Charge transfer with five strictly correlated electrons on 5 sites of a body-centred cubic lattice

A finite lattice model has five electrons, at most two per site. With coordinates in units of 1/√3, the sites are A (1,1,0), B (0,0,1), C (2,0,1), D (2,2,1), E (1,1,2). The Coulomb pair energy 36/r is rounded to w = 36, 31, 22 at squared distances r² = 1, 4/3, 8/3. A pair on one site has w = 70. For 0 ≤ x ≤ 1 the mean occupations are ρ = A 1.2, B 0.8, C 1.1, D x, E 1.9 − x. A plan is a mixture of configurations (lists of occupied sites) with these means, and V(x) is the least mean repulsion of any plan.

The pair energies are
   A  B  C  D  E
A 70 36 36 36 31
B    70 31 22 36
C       70 31 36
D          70 36
E             70

Lower bounds. For a potential u on the sites, let c be the least of repulsion minus summed u over the 51 configurations. Averaging over a plan gives V(x) ≥ c + Σ u_i ρ_i(x), a line of slope u_D − u_E. Each u below is optimal at the stated x, and a configuration that attains c is in brackets.
1. At x = 0, u = (38, 9, 48, 0, 48) has c = 408 − 220 = 188 (AACEE) and Σuρ = 196.8 − 48x, so V ≥ 384.8 − 48x.
2. At x = 1, u = (48, 0, 39, 0, 10) has c = 379 − 145 = 234 (AABCE) and Σuρ = 119.5 − 10x, so V ≥ 353.5 − 10x.
3. Lines 1 and 2 cross at x ≈ 0.82, where u = (48, 0, 39, 0, 29) has c = 379 − 164 = 215 (AABCE) and Σuρ = 155.6 − 29x, so V ≥ 370.6 − 29x.
4. Lines 1 and 3 cross at x ≈ 0.75, where u = (48, 9, 48, 0, 38) has c = 379 − 191 = 188 (AABCE) and Σuρ = 189.8 − 38x, so V ≥ 377.8 − 38x.

Upper bounds. At both ends, and wherever the highest line changes, a plan attains it:
x = 0: 0.7 ABCEE + 0.2 AACEE + 0.1 ABCCE costs 0.7·379 + 0.2·408 + 0.1·379 = 384.8.
Lines 1 and 4, x = 7/10 = 0.7: 0.7 ABCDE + 0.2 AACEE + 0.1 ABCCE costs 0.7·331 + 0.2·408 + 0.1·379 = 351.2.
Lines 4 and 3, x = 7.2/9 = 0.8: 0.8 ABCDE + 0.1 AACCE + 0.1 AACEE costs 0.8·331 + 0.1·418 + 0.1·408 = 347.4.
Lines 3 and 2, x = 17.1/19 = 0.9: 0.8 ABCDE + 0.1 AACCE + 0.1 AACDE costs 0.8·331 + 0.1·418 + 0.1·379 = 344.5.
x = 1: 0.7 ABCDE + 0.2 AACDE + 0.1 ABCCD costs 0.7·331 + 0.2·379 + 0.1·360 = 343.5.
Mixing neighbouring plans attains it in between, so V is exact throughout. Its greatest sag below its end-to-end chord is 4.69, and relative to that the largest gap was 31% with 2 lines and 10% with 3.

At a kink two potentials are optimal, so their difference stops a combination of counts n from fluctuating:
x | slope | in every optimal plan
0.7 | −48 → −38 | n(A) − n(E) = 0
0.8 | −38 → −29 | n(AD) = 2
0.9 | −29 → −10 | n(E) = 1
For any bias b between −29 and −10, V(x) − bx is least at x = 0.9.